Raising a lower bound one operator at a time: one O–F σ bond and five lone pairs of OF⁻ at 1.70 Å

OF⁻, with its nuclei 1.70 Å apart along z. We keep 12 electrons in 7 atom-centred combinations of RHF/cc-pVDZ orbitals, and freeze the other 6. They are 1 = s(O), 2 = p(O→F), 3 = sp(F→O), 4 = px(F), 5 = py(F), 6 = px(O), 7 = py(O).

Let a_p and b_p remove an up and a down electron from orbital p, and E_pq = a_p†a_q + b_p†b_q. Then H = Σ h_pq E_pq + ½ Σ (pq|rs) (E_pq E_rs − δ_qr E_ps) is defined by these rounded integrals, with h_pq = h_qp and (pq|rs) = (qp|rs) = (rs|pq). Any others are set to zero. That can drop small repulsion integrals, apart from their mean field, which we add to h. With that and the rounding, this H is only a model of the active space. Energies are in millihartree.
h11 = −6315, h22 = −5958, h33 = −6250, h44 = −5795, h55 = −5795, h66 = −5649, h77 = −5649, h12 = −418, h13 = −40, h23 = −76, h46 = 2, h57 = 2
(11|11) = 800, (11|22) = 767, (11|33) = 332, (11|44) = 287, (11|55) = 287, (11|66) = 756, (11|77) = 756, (22|22) = 830, (22|33) = 389, (22|44) = 327, (22|55) = 327, (22|66) = 719, (22|77) = 719, (33|33) = 970, (33|44) = 817, (33|55) = 817, (33|66) = 333, (33|77) = 333, (44|44) = 886, (44|55) = 798, (44|66) = 292, (44|77) = 290, (55|55) = 886, (55|66) = 290, (55|77) = 292, (66|66) = 777, (66|77) = 700, (77|77) = 777
(12|12) = 147, (13|13) = 3, (16|16) = 154, (17|17) = 154, (23|23) = 9, (26|26) = 42, (27|27) = 42, (34|34) = 56, (35|35) = 56, (45|45) = 44, (67|67) = 39
(11|12) = −22, (11|13) = 11, (11|23) = −18, (11|46) = −6, (11|57) = −6, (22|12) = 46, (22|13) = 10, (22|23) = −10, (22|46) = −2, (22|57) = −2, (33|12) = 71, (33|13) = −25, (33|23) = −3, (33|46) = −3, (33|57) = −3, (44|12) = 53, (44|13) = −24, (44|23) = −8, (44|46) = −7, (44|57) = −5, (55|12) = 53, (55|13) = −24, (55|23) = −8, (55|46) = −5, (55|57) = −7, (66|12) = 14, (66|13) = 7, (66|23) = −13, (66|46) = −5, (66|57) = −4, (77|12) = 14, (77|13) = 7, (77|23) = −13, (77|46) = −4, (77|57) = −5
(12|13) = −8, (12|23) = 14, (12|46) = 4, (12|57) = 4, (13|23) = 2, (14|16) = −2, (14|34) = −2, (15|17) = −2, (15|35) = −2, (16|24) = 5, (16|26) = 15, (16|34) = 7, (17|25) = 5, (17|27) = 15, (17|35) = 7, (23|46) = 2, (23|57) = 2, (24|26) = 2, (25|27) = 2, (26|34) = 5, (27|35) = 5, (34|36) = 2, (35|37) = 2

E₀ is the lowest energy of this finite-basis H for 12 electrons with total spin 0. ⟨H⟩ is linear in the moments γ_pq = ⟨E_pq⟩ and Γ(pq|rs) = ⟨E_pq E_rs⟩ − δ_qr γ_ps, the spin-free one- and two-electron reduced density matrices (RDMs). As H is real, we can take the state to be real, with γ_pq = γ_qp and Γ(pq|rs) = Γ(rs|pq) = Γ(qp|sr). Minimizing ⟨H⟩ over all values of the moments that meet a chosen set of necessary conditions is a semidefinite program, and gives a lower bound (the variational 2-RDM method, or bootstrap).

Our operators are the excitations E_pq, the triplet excitations M_pq = √6 b_p†a_q, the singlet pairs S_pq = b_q a_p + b_p a_q, the triplet pairs T_pq = √6 a_q a_p, the hole pairs S† and T†, and c_p = √2 a_p and c†. The square roots only clear fractions. Averaging a state over all directions of its spin leaves γ and Γ unchanged, so we always do so, for trial states too. Then γ and Γ determine the averages of our operators' products. Normal ordering gives
⟨E_pq†E_rs⟩ = δ_pr γ_qs + Γ(qp|rs)
⟨M_pq†M_rs⟩ = 3δ_pr γ_qs − Γ(qp|rs) − 2Γ(qs|rp)
⟨S_pq†S_rs⟩ = Γ(pr|qs) + Γ(ps|qr)
⟨T_pq†T_rs⟩ = Γ(pr|qs) − Γ(ps|qr)
For holes, add 2δ_pq w_rs + 2δ_rs w_pq − δ_ps w_rq − δ_rq w_ps to each Γ(pq|rs), where w = δ − γ.

The N-representability conditions that we impose are:
- Sum rules, two for the number of electrons and one for the total spin: Σ γ_pp = 12, Σ_r Γ(pq|rr) = 11γ_pq and Σ_r Γ(pr|rq) = −4γ_pq.
- Box bounds: 0 ≤ γ_pp ≤ 2, 0 ≤ Γ(pp|qq) ≤ 4, and any other γ is within ±1 and Γ within ±2.
- ⟨A†A⟩ ≥ 0 for each single operator A above.
- The square O†O has ⟨O†O⟩ ≥ 0 for every real combination O of the operators in a chosen basis, so that their moment matrix ⟨A†B⟩ is positive semidefinite. It has a block for each type of operator, and the constant 1 counts as type E. Complete blocks give the P (S, T), Q (S†, T†) and G (E, M) conditions. With only two holes, Q alone would already be exact.

This H is small enough to diagonalize, so we do that first. To make a trial state, we take the main kets of the exact lowest state, and optimize and round their amplitudes. This trial state, which we don't normalize, gives an upper bound. In its kets, pq creates the singlet pair a_p†b_q† + a_q†b_p†, and pp creates a_p†b_p†.
ψ = 100|11 33 44 55 66 77⟩ + 70|11 23 44 55 66 77⟩ + 19|11 22 44 55 66 77⟩ − 8|11 22 33 44 55 66⟩ − 8|11 22 33 44 55 77⟩ − 8|22 33 44 55 66 77⟩ − 4|13 22 44 55 66 77⟩ − 3|12 33 44 55 66 77⟩
Its energy is U ≈ −37581.443, and its correlation energy, counted from the determinant of its most occupied natural orbitals, is 41. The orbitals hold 1.99, 0.54, 1.48, 2.00, 2.00, 1.99 and 1.99 electrons, each rounded separately. By the gap we mean U minus the lower bound, and by a gain or loss a rise or fall of the lower bound. We also solve with complete blocks beforehand, and use that bound and E₀ to judge our progress and decide when to stop.

We start from 67 operators, and add 20 by a quick search that, after each solve, takes the candidate with the highest estimated gain per operator. That gives this basis:
Complete blocks: c, c†
Block E: 1, E11, E12, E13, E17, E21, E22, E23, E26, E27, E33, E34, E43, E44, E46, E51, E53, E55, E56, E57, E61, E65, E66, E71, E77
Block M: M11, M12, M14, M21, M22, M23, M33, M34, M43, M44, M55, M56, M64, M65, M66, M75, M77
Block S: S11, S12, S22, S33, S34, S44, S55, S56, S66, S77
Block S†: S11†, S12†, S13†, S22†, S33†, S34†, S44†, S46†, S55†, S56†, S57†, S66†, S77†
Block T: T12, T34, T56
Block T†: T12†, T34†, T46†, T56†, T57†
The bound is then −37631.9.

At each step we look for single operators or small groups that would rule out the current minimizer, and shortlist them, mainly by cheap estimates that use ψ. We try each candidate by solving again, and keep the one that raises the bound most per operator. Those that we show or work through are picked afterwards: the winner, and a sample that favours large gains and violations. Choices are made before rounding, and ties or very near ties are broken arbitrarily. Gains, losses and computed bounds follow from the rounded gaps, so a very small gain or loss shows as zero. Moments, matrix entries, weights and other diagnostics are each rounded from unrounded values, so they can disagree in the last digits, or show as zero when small. Numbers are computed in floating point unless they are called proved. Proved bounds are rounded outwards, and the windows between them come from the printed numbers, as do percentages. By the minimizer we mean the optimal moments, taken near their analytic centre if they aren't unique.

The dual solution is a certificate: it writes ⟨H⟩ as the bound plus nonnegative terms, such as weighted squares. A term's slack is its value in ψ, so the slacks add up to the gap and show where the bound, or ψ, falls short. In a tight certificate, an operator's square can therefore have a large weight only if the operator nearly annihilates ψ. A certificate's split into squares isn't unique, so squares that we quote in different places can come from different splits. If a square averages to −v at the minimizer, forcing it up to zero should raise the bound by about kv²/2, where k is its stiffness. A new operator often gains more than that, since it allows other squares too. One extra solve gives the stiffness of every square: 1/k = gᵀ(∇²Φ)⁻¹g, where g is the gradient of that average with respect to the independent moments, and Φ = −μ Σ log det is the interior-point solver's barrier, summed over the blocks and scalar inequalities, at the central path's point with μ = gap/200.

Step 1. The gap is 50.5. We try 29 candidates, and show 8.
Slack in each block or other part of the certificate, leaving out any that rounds to zero: box bounds 2, E 22, M 8, S† 17, c† 2.
Terms with most slack, taking at most one from each block: the square of S33† + 0.37 S12† + 0.26 S11† + 0.19 S13† + … with weight 139 has 17; the square of E33 + 0.6 E23 − 0.55 E11 + 0.34 E12 + … with weight 124 has 17.
(a) The minimizer has Γ(12|23) = −0.37 (−0.04 in ψ; coefficient 28 in ⟨H⟩, counting every term with this moment) and γ22 = 0.65 (0.54 in ψ). For A = S12†, B = S23† and C = S22†,
⟨A†A⟩ = 2 − γ11 − γ22 + Γ(11|22) + Γ(12|21) = 0.00
⟨A†B⟩ = −γ13 + Γ(12|23) + Γ(13|22) = −0.37, ⟨B†B⟩ = 2 − γ22 − γ33 + Γ(22|33) + Γ(23|32) = 1.20
⟨A†C⟩ = −2γ12 + 2Γ(12|22) = −0.04, ⟨B†C⟩ = −2γ23 + 2Γ(22|23) = −1.33, ⟨C†C⟩ = 4 − 4γ22 + 2Γ(22|22) = 1.49
So O = A + 0.8B + 0.6C has ⟨O†O⟩ = −0.61, against 0.010 in ψ.
Adding S23† would give the enlarged matrix the lowest eigenvalue −0.47, whose eigenvector's square has stiffness 0.80, which suggests a gain of 0.1. It gains 37.0.
(b) The minimizer has Γ(23|57) = 2 (0.00 in ψ; coefficient 4 in ⟨H⟩) and Γ(27|53) = −1.11 (0.00 in ψ; coefficient 10 in ⟨H⟩). For A = T25† and B = T37†,
⟨A†A⟩ = 6 − 3γ22 − 3γ55 + Γ(22|55) − Γ(25|52) = 0
⟨A†B⟩ = Γ(23|57) − Γ(27|53) = 3.11, ⟨B†B⟩ = 6 − 3γ33 − 3γ77 + Γ(33|77) − Γ(37|73) = 0
So O = A − B has ⟨O†O⟩ = −6.2, against 0 in ψ.
Adding T25† and T37† would give eigenvalue −3.1 and stiffness 1.7, so we expect 8.2. They gain 2.0, though neither helps alone. The new minimizer satisfies this square mainly by moving Γ(23|57) from 2 to −0.07.
(c) The minimizer has Γ(23|57) = 2 (0.00 in ψ; coefficient 4 in ⟨H⟩), γ22 = 0.65, γ77 = 1.99, Γ(23|32) = 0.56 and Γ(57|75) = −1.99. For O = E57 − 0.7 E32,
⟨O†O⟩ = [γ77 + Γ(57|75)] + 0.49[γ22 + Γ(23|32)] − 1.4Γ(23|57) = 0.00 + 0.59 − 2.80 = −2.21, against 0.49 in ψ.
Adding E32 would give eigenvalue −2.1 and stiffness 3.7, so we expect 8.2. It gains 13.2.
Gains from other candidates: E72 → 2.2; E75 → 2.1; M32 → 35.8; S25† and S37† → 1.7; T25, T27 and T37 → 1.2.
We keep S23†, which puts a singlet pair into p(O→F) and sp(F→O). To see why S33† and S23† go together, note that S33†|11 22 44 55 66 77⟩ = −S23†|11 23 44 55 66 77⟩. These kets have amplitudes 19 and 70 in ψ, so they cancel in S33† + 0.27 S23†. Its square averages to less than 0.00001 in ψ, against 0.071 for S33† alone. The new certificate has S23† in the square of S33† + 0.27 S23† + 0.15 S12† − 0.03 S11† + …, with weight 298, and its cross terms with S23† supply 24 of the coefficient 28 of Γ(12|23) in ⟨H⟩.

Step 2. The gap is 13.47. We try 29 candidates, and show 9.
The off-diagonal moments that lower the minimizer's energy most, relative to ψ, are Γ(27|53) = −1.18 (0.00 in ψ; coefficient 10 in ⟨H⟩), Γ(12|21) = −0.59 (−0.53 in ψ; coefficient 147 in ⟨H⟩), Γ(12|12) = −0.112 (−0.078 in ψ; coefficient 147 in ⟨H⟩) and Γ(26|43) = −0.36 (0.00 in ψ; coefficient 10 in ⟨H⟩).
The minimizer has Γ(14|43) = 0.13 (−0.02 in ψ; coefficient −4 in ⟨H⟩), γ33 = 1.49, γ44 = 1.99, Γ(11|33) = 2.96, Γ(13|31) = −1.48, Γ(13|44) = 0.06 and Γ(44|44) = 1.99. For O = M13 + M44,
⟨O†O⟩ = [3γ33 − 2Γ(11|33) − Γ(13|31)] + [3γ44 − 3Γ(44|44)] − 2[Γ(13|44) + 2Γ(14|43)] = 0.03 + 0.00 − 0.64 = −0.61, against 0.021 in ψ.
Adding M13 would give eigenvalue −0.40 and stiffness 3.2, so we expect 0.26. It gains 3.84.
Other candidates:
add | lowest eigenvector of the enlarged matrix | eigenvalue −v | eigenvector's square in ψ | k | kv²/2 | gain
E32 | 0.7 E57 − 0.7 E32 + 0.09 E33 + 0.09 E46 + … | −1.9 | 0.08 | 14 | 25 | 2.15
E35 | 0.8 E35 + 0.6 E27 + 0.2 E53 + … | −0.32 | 0.80 | 36 | 1.8 | 1.26
E62 | 0.7 E43 + 0.7 E62 + 0.1 E34 + 0.1 E26 + … | −0.36 | 0.014 | 8.4 | 0.54 | 0.85
E72 | 0.7 E53 + 0.7 E72 + 0.05 E27 + … | −1.2 | <0.01 | 32 | 23 | 2.36
M31 | 0.6 M31 + 0.5 M44 − 0.3 M77 − 0.3 M66 + … | −0.32 | 0.051 | 1.4 | 0.07 | 3.72
M63 | 0.7 M63 + 0.6 M43 − 0.4 M14 − 0.06 M34 | −0.24 | 0.016 | 77 | 2.2 | 1.83
S25†, S37† | 0.7 S25† − 0.7 S37† | −0.80 | 0 | 27 | 8.6 | 1.55
T25†, T37† | 0.7 T25† − 0.7 T37† | −3.2 | 0 | 5.9 | 30 | 2.12
We keep M13, which moves an electron from sp(F→O) to s(O) and flips its spin. Since M13 puts an electron into the nearly full s(O), it nearly annihilates ψ, and its square averages to only 0.021 there. The new certificate has M13 in the square of M33 + 0.71 M23 + 0.5 M13 + 0.12 M12 + …, with weight 73, and its cross terms with M13 supply −18 of the coefficient −36 of Γ(11|23) in ⟨H⟩.

Step 3. The gap is 9.63. We try 29 candidates, and show 11.
Terms with most slack: the square of M22 − 0.99 M75 + 0.87 M33 + 0.85 M11 + … with weight 10 has 2.1; the square of E43 + 0.88 E61 + 0.33 E34 + 0.15 E26 with weight 22 has 2.1; 1.0(2 − Γ(23|57)) has 2.0.
(a) The minimizer has Γ(27|53) = −1.18 (0.00 in ψ; coefficient 10 in ⟨H⟩), γ22 = 0.59, γ33 = 1.50, Γ(27|72) = −0.57 and Γ(35|53) = −1.49. For O = E53 + E72,
⟨O†O⟩ = [γ33 + Γ(35|53)] + [γ22 + Γ(27|72)] + 2Γ(27|53) = 0.01 + 0.02 − 2.36 = −2.33, against 0.01 in ψ.
Adding E72 would give eigenvalue −1.2 and stiffness 38, so we expect 27, except that a gain can't exceed the gap. It gains 2.36.
(b) The minimizer has Γ(23|57) = 2 (0.00 in ψ; coefficient 4 in ⟨H⟩). For A = S25† and B = S37†,
⟨A†A⟩ = 2 − γ22 − γ55 + Γ(22|55) + Γ(25|52) = 0.01
⟨A†B⟩ = Γ(23|57) + Γ(27|53) = 0.82, ⟨B†B⟩ = 2 − γ33 − γ77 + Γ(33|77) + Γ(37|73) = 0.01
So O = A − B has ⟨O†O⟩ = −1.6, against 0 in ψ.
Adding S25† and S37† would give eigenvalue −0.80 and stiffness 30, so we expect 10, except that a gain can't exceed the gap. They gain 1.57, though neither helps alone.
Gains from other candidates: E32 → 2.10; E35 → 1.30; E62 → 0.72; E75 → 2.08; M32 → 1.32; M53 and M72 → 1.85; M57 → 0.82; M63 → 1.63; T25† and T37† → 2.12.
We keep E72, which moves an electron from p(O→F) to py(O). Since E72 puts an electron into the nearly full py(O), it nearly annihilates ψ, and its square averages to only 0.0063 there. The new certificate has E72 in the square of E53 + 0.35 E71 + 0.28 E51 + 0.08 E72 + …, with weight 13, and its cross terms with E72 supply 2.0 of the coefficient 10 of Γ(27|53) in ⟨H⟩.

Step 4. The gap is 7.27. We try 30 candidates, and show 10.
Off the diagonal, the energy is lowered most by Γ(12|21) = −0.58 (−0.53 in ψ; coefficient 147 in ⟨H⟩), Γ(26|43) = −0.35 (0.00 in ψ; coefficient 10 in ⟨H⟩), Γ(16|34) = −0.13 (0.00 in ψ; coefficient 14 in ⟨H⟩) and Γ(26|26) = −0.12 (−0.08 in ψ; coefficient 42 in ⟨H⟩).
The minimizer has Γ(26|43) = −0.35 (0.00 in ψ; coefficient 10 in ⟨H⟩) and Γ(23|46) = 0.25 (0.00 in ψ; coefficient 4 in ⟨H⟩). For A = T24† and B = T36†,
⟨A†A⟩ = 6 − 3γ22 − 3γ44 + Γ(22|44) − Γ(24|42) = 0
⟨A†B⟩ = Γ(23|46) − Γ(26|43) = 0.60, ⟨B†B⟩ = 6 − 3γ33 − 3γ66 + Γ(33|66) − Γ(36|63) = 0
So O = A − B has ⟨O†O⟩ = −1.2, against 0 in ψ.
Adding T24† and T36† would give eigenvalue −0.60 and stiffness 0.73, so we expect 0.13. They gain 0.63, and separately they gain 0.02 and 0.39.
Other candidates:
add | eigenvector | −v | in ψ | k | kv²/2 | gain
E16 | 0.7 E43 + 0.7 E16 − 0.08 E61 + 0.04 E26 + … | −0.12 | 0.006 | 240 | 1.7 | 0.98
E32 | 0.6 E32 + 0.6 E57 − 0.4 E46 − 0.2 E33 + … | −0.36 | 0.025 | 5.0 | 0.32 | 1.03
E52 | 0.7 E52 + 0.7 E72 − 0.2 E71 − 0.09 E53 + … | −0.094 | 0.0012 | 150 | 0.66 | 0.68
E62 | 0.7 E43 + 0.7 E62 + 0.1 E34 + 0.1 E26 + … | −0.35 | 0.018 | 7.1 | 0.43 | 0.72
M16 | 0.7 M16 + 0.7 M43 + … | −0.10 | 0.014 | 240 | 1.2 | 0.77
M63 | 0.7 M63 + 0.6 M43 − 0.4 M14 + … | −0.23 | 0.012 | 77 | 2.0 | 1.66
S25†, S27† | 0.7 S27† + 0.7 S25† | −0.13 | 0 | 120 | 1.0 | 1.00
T13† | 0.7 T13† − 0.7 T46† + … | −0.26 | 0 | 56 | 1.9 | 1.42
T23† | 0.7 T23† − 0.5 T46† − 0.5 T57† + 0.05 T12† | −0.30 | 0 | 41 | 1.8 | 1.40
We keep M63, which moves an electron from sp(F→O) to px(O) and flips its spin.

Step 5. The gap is 5.61. We try 29 candidates, and show 8.
Slack by part: E 3.6, M 1.5, S† 0.5.
(a) The minimizer has Γ(23|46) = 1.45 (0.00 in ψ; coefficient 4 in ⟨H⟩), γ22 = 0.56, γ33 = 1.49, Γ(22|66) = 1.10, Γ(26|43) = −0.76, Γ(26|62) = −0.55, Γ(33|44) = 2.98 and Γ(34|43) = −1.49. For O = M43 + M62,
⟨O†O⟩ = [3γ33 − 2Γ(33|44) − Γ(34|43)] + [3γ22 − 2Γ(22|66) − Γ(26|62)] − 2[2Γ(23|46) + Γ(26|43)] = 0.00 + 0.03 − 4.28 = −4.25, against 0.02 in ψ.
Adding M62 would give eigenvalue −2.1 and stiffness 0.58, so we expect 1.3. It gains 0.84.
(b) The minimizer has γ66 = 1.99, Γ(23|32) = 0.41 and Γ(46|64) = −1.98. For O = E46 − 0.7 E32,
⟨O†O⟩ = [γ66 + Γ(46|64)] + 0.49[γ22 + Γ(23|32)] − 1.4Γ(23|46) = 0.01 + 0.48 − 2.03 = −1.54, against 0.49 in ψ.
Adding E32 would give eigenvalue −1.4 and stiffness 1.7, so we expect 1.7. It gains 2.10.
Gains from other candidates: E52 → 0.89; E62 → 1.16; E75 → 0.86; S24† and S36† → 0.91; T13† → 0.59; T23† → 0.98.
We keep E32, which moves an electron from p(O→F) to sp(F→O). The operator E32 − 0.6 E33 takes an electron from the antibonding combination of p(O→F) and sp(F→O), φ2 − 0.6φ3 (where φ_p is orbital p), which holds only 0.07 electrons. So its square averages to only 0.091 in ψ, against 1.0 for E32 alone. The new certificate has E32 in the square of E13 + 0.89 E33 + 0.65 E11 − 0.39 E32 − 4.53 + …, with weight 26, and its cross terms with E32 supply −13 of the coefficient −36 of Γ(11|23) in ⟨H⟩.

Step 6. The gap is 3.51. We try 31 candidates, and show 9.
Slack by part: E 2.23, M 0.80, S† 0.48.
(a) The minimizer has Γ(25|37) = 0.13 (0.00 in ψ; coefficient 0 in ⟨H⟩) and Γ(27|35) = −0.11 (0.00 in ψ; coefficient 10 in ⟨H⟩). For A = T23† and B = T57†,
⟨A†A⟩ = 6 − 3γ22 − 3γ33 + Γ(22|33) − Γ(23|32) = 0
⟨A†B⟩ = Γ(25|37) − Γ(27|35) = 0.24, ⟨B†B⟩ = 6 − 3γ55 − 3γ77 + Γ(55|77) − Γ(57|75) = 0
So O = A − B has ⟨O†O⟩ = −0.48, against 0 in ψ.
Adding T23† would give eigenvalue −0.33 and stiffness 43, so we expect 2.3. It gains 1.69.
(b) The minimizer has Γ(26|43) = −0.05 (0.00 in ψ; coefficient 10 in ⟨H⟩) and Γ(23|46) = −0.023 (0.000 in ψ; coefficient 4 in ⟨H⟩). For A = S36† and B = S24†,
⟨A†A⟩ = 2 − γ33 − γ66 + Γ(33|66) + Γ(36|63) = 0.01
⟨A†B⟩ = Γ(23|46) + Γ(26|43) = −0.069, ⟨B†B⟩ = 2 − γ22 − γ44 + Γ(22|44) + Γ(24|42) = 0.02
So O = A + 0.9B has ⟨O†O⟩ = −0.10, against 0 in ψ.
Adding S24† and S36† would give eigenvalue −0.062 and stiffness 35, so we expect 0.07. They gain 0.12, and separately they gain 0.01 and 0.06.
Gains from other candidates: E37 → 0.63; E62 → 0.29; M24 → 0.30; M26 → 0.23; M42 → 0.01; M46 → 0.42; M62 → 0.16.
We keep T23†, which puts a triplet pair into p(O→F) and sp(F→O).

Step 7. The gap is 1.820. We try 29 candidates, and show 8.
Slack by part: E 0.85, M 0.62, S† 0.35.
Terms with most slack: the square of S11† + 0.87 S55† + 0.78 S66† + 0.7 S44† + … with weight 51 has 0.35; the square of E12 + 0.39 E33 − 0.29 E32 − 0.22 E22 + … with weight 137 has 0.33.
(a) The minimizer has Γ(26|43) = −0.031 (0.000 in ψ; coefficient 10 in ⟨H⟩) and Γ(23|46) = −0.017 (0.000 in ψ; coefficient 4 in ⟨H⟩). For A = S36† and B = S24†,
⟨A†A⟩ = 2 − γ33 − γ66 + Γ(33|66) + Γ(36|63) = 0
⟨A†B⟩ = Γ(23|46) + Γ(26|43) = −0.048, ⟨B†B⟩ = 2 − γ22 − γ44 + Γ(22|44) + Γ(24|42) = 0.01
So O = A + 0.9B has ⟨O†O⟩ = −0.078, against 0 in ψ.
Adding S24† and S36† would give eigenvalue −0.047 and stiffness 53, so we expect 0.059. They gain 0.149, and separately they gain 0.001 and 0.039.
(b) The minimizer has Γ(14|36) = 0.028 (0.000 in ψ; coefficient 0 in ⟨H⟩) and Γ(16|34) = −0.028 (0.000 in ψ; coefficient 14 in ⟨H⟩). For A = T13† and B = T46†,
⟨A†A⟩ = 6 − 3γ11 − 3γ33 + Γ(11|33) − Γ(13|31) = 0
⟨A†B⟩ = Γ(14|36) − Γ(16|34) = 0.056, ⟨B†B⟩ = 6 − 3γ44 − 3γ66 + Γ(44|66) − Γ(46|64) = 0
So O = A − B has ⟨O†O⟩ = −0.11, against 0 in ψ.
Adding T13† would give eigenvalue −0.058 and stiffness 210, so we expect 0.35. It gains 0.912.
(c) The minimizer has Γ(13|46) = 0.028 (0.000 in ψ; coefficient 0 in ⟨H⟩), γ11 = 1.990, γ33 = 1.492, Γ(11|66) = 3.956, Γ(16|43) = −0.006, Γ(16|61) = −1.978, Γ(33|44) = 2.979 and Γ(34|43) = −1.489. For O = M43 + 0.8 M61,
⟨O†O⟩ = [3γ33 − 2Γ(33|44) − Γ(34|43)] + 0.64[3γ11 − 2Γ(11|66) − Γ(16|61)] − 1.6[2Γ(13|46) + Γ(16|43)] = 0.007 + 0.023 − 0.080 = −0.050, against 0.012 in ψ.
Adding M61 would give eigenvalue −0.030 and stiffness 150, so we expect 0.068. It gains 0.083.
Gains from other candidates: E31 → 0.350; E62 → 0.076; M26 → 0.126; M46 → 0.194; T16† and T24† → 0.108.
We keep T13†, which puts a triplet pair into s(O) and sp(F→O). The new certificate has T13† in the square of T13† − 0.5 T12† + 0.26 T23† − 0.03 T57† + …, with weight 189, and its cross terms with T13† supply 98 of the coefficient 142 of Γ(12|33) in ⟨H⟩.

Step 8. The gap is 0.908. We try 30 candidates, and show 11.
Slack by part: E 0.36, M 0.36, S† 0.19.
Terms with most slack: the square of S55† + 0.98 S44† + 0.59 S66† + 0.46 S11† + … with weight 70 has 0.19; the square of M33 + 0.62 M22 + 0.52 M77 + 0.48 M11 + … with weight 29 has 0.18.
(a) The minimizer has Γ(14|62) = −0.090 (0.00 in ψ; coefficient 0 in ⟨H⟩), γ22 = 0.54, γ66 = 1.99, Γ(11|22) = 1.07, Γ(12|21) = −0.54, Γ(12|64) = 0.00, Γ(44|66) = 3.97 and Γ(46|64) = −1.99. For O = M12 − M46,
⟨O†O⟩ = [3γ22 − 2Γ(11|22) − Γ(12|21)] + [3γ66 − 2Γ(44|66) − Γ(46|64)] + 2[Γ(12|64) + 2Γ(14|62)] = 0.02 + 0.02 − 0.36 = −0.32, against 0.024 in ψ.
Adding M46 would give eigenvalue −0.19 and stiffness 0.0066, so we expect less than 0.001. It gains 0.196.
(b) The minimizer has Γ(34|63) = 0.04 (0.00 in ψ; coefficient 4 in ⟨H⟩). For A = S34† and B = S36†,
⟨A†A⟩ = 2 − γ33 − γ44 + Γ(33|44) + Γ(34|43) = 0
⟨A†B⟩ = −γ46 + Γ(33|46) + Γ(34|63) = 0.023, ⟨B†B⟩ = 2 − γ33 − γ66 + Γ(33|66) + Γ(36|63) = 0.000
So O = A − B has ⟨O†O⟩ = −0.046, against 0 in ψ.
Adding S36† would give eigenvalue −0.022 and stiffness 340, so we expect 0.082. It gains 0.122.
(c) The minimizer has Γ(16|42) = 0.011 (0.000 in ψ; coefficient 10 in ⟨H⟩). For A = E42 and B = E61,
⟨A†A⟩ = γ22 + Γ(24|42) = 0.0052
⟨A†B⟩ = Γ(16|42) = 0.0107, ⟨B†B⟩ = γ11 + Γ(16|61) = 0.010
So O = A − 0.8B has ⟨O†O⟩ = −0.0055, against 0.0040 in ψ.
Adding E42 would give eigenvalue −0.0056 and stiffness 470, so we expect 0.007. It gains 0.021.
Gains from other candidates: E42 and E62 → 0.171; E62 → 0.148; E64 → 0.173; M42 → 0.007; M61 → 0.064; M62 → 0.118; S47† → 0.008; T16† and T24† → 0.067.
We keep M46, which moves an electron from px(O) to px(F) and flips its spin.

Step 9. The gap is 0.712. We try 29 candidates, and show 6.
add | eigenvector | −v | in ψ | k | kv²/2 | gain
E63 | 0.7 E43 − 0.7 E63 + 0.05 E61 + 0.03 E26 + … | −0.031 | 0.0021 | 120 | 0.058 | 0.077
E64 | 0.7 E64 + 0.4 E12 − 0.4 E32 − 0.3 E22 + … | −0.035 | 0.0032 | 5.5 | 0.003 | 0.091
M32 | 0.7 M32 − 0.5 M46 − 0.5 M64 − 0.1 M75 + … | −0.14 | 0.007 | 0.016 | <0.001 | 0.195
S26† | 0.7 S26† + 0.7 S34† | −0.031 | 0 | 210 | 0.10 | 0.118
S36† | 0.7 S34† − 0.7 S36† | −0.021 | 0 | 310 | 0.068 | 0.104
T26† | 0.7 T26† − 0.7 T34† | −0.074 | 0 | 22 | 0.060 | 0.060
We keep M32, which moves an electron from p(O→F) to sp(F→O) and flips its spin. Note that M32|11 22 44 55 66 77⟩ = −M22|11 23 44 55 66 77⟩. These kets have amplitudes 19 and 70 in ψ, so they cancel in M32 + 0.27 M22. Its square averages to 0.0068 in ψ, against 0.11 for M32 alone. The new certificate has M32 in the square of M32 + 0.34 M12 + 0.33 M22 − 0.24 M33 + …, with weight 78, and its cross terms with M32 supply −114 of the coefficient −152 of γ23 in ⟨H⟩.

With 9 operators added, the bound is −37581.960 and the gap is 0.517. We stop here, because little is left to gain in this way.

To judge what completing one block would gain, we can add up kv²/2 over the negative eigenvectors that it would have at the last minimizer:
block | lowest eigenvalue | Σ kv²/2 | gain
E | −0.039 | 0.052 | 0.246
M | −0.052 | 0.037 | 0.242
S | 0.0044 | 0 | 0.000
S† | −0.021 | 0.041 | 0.231
T | 0.068 | 0 | 0.000
T† | −0.060 | 0.091 | 0.236
Completing every block, which gives all of P, Q and G, would leave a gap of 0.267. Adding the T1 and T2 conditions as well, ⟨O†O + OO†⟩ ≥ 0 for every cubic O, would leave 0.267.

The sum-of-squares certificate for the conditions that we chose, rounded to rational numbers and verified in exact arithmetic, proves E₀ ≥ −37581.961. These are some of its main squares:
weight | operator | slack
222 | S33† + 0.15 S12† + 0.14 S23† − 0.13 S13† + … | 0.004
194 | E12 − 0.65 E13 − 0.32 E33 + 1.69 + … | 0.01
154 | S11† − 0.27 S12† + 0.27 S77† + 0.25 S66† + … | 0.01
78 | M11 + 0.65 M33 + 0.46 M23 + 0.34 M77 + … | 0.01
71 | M32 + 0.33 M22 + 0.32 M12 − 0.14 M77 + … | 0.01
19 | M33 + 0.62 M13 + 0.58 M77 + 0.46 M23 + … | 0.01
The operator M33 + 0.6 M23 puts an electron into the bonding combination of sp(F→O) and p(O→F), φ3 + 0.6φ2, which already holds 1.95 electrons. So its square averages to only 0.039 in ψ, against 1.4 for M33 alone.

With the trial state, we have proved −37581.961 ≤ E₀ ≤ −37581.442, a window of 0.519, or 1.3% of ψ's correlation energy. Our earlier diagonalization gave E₀ ≈ −37581.710, so the lower bound is off by 0.251 and the upper by 0.268.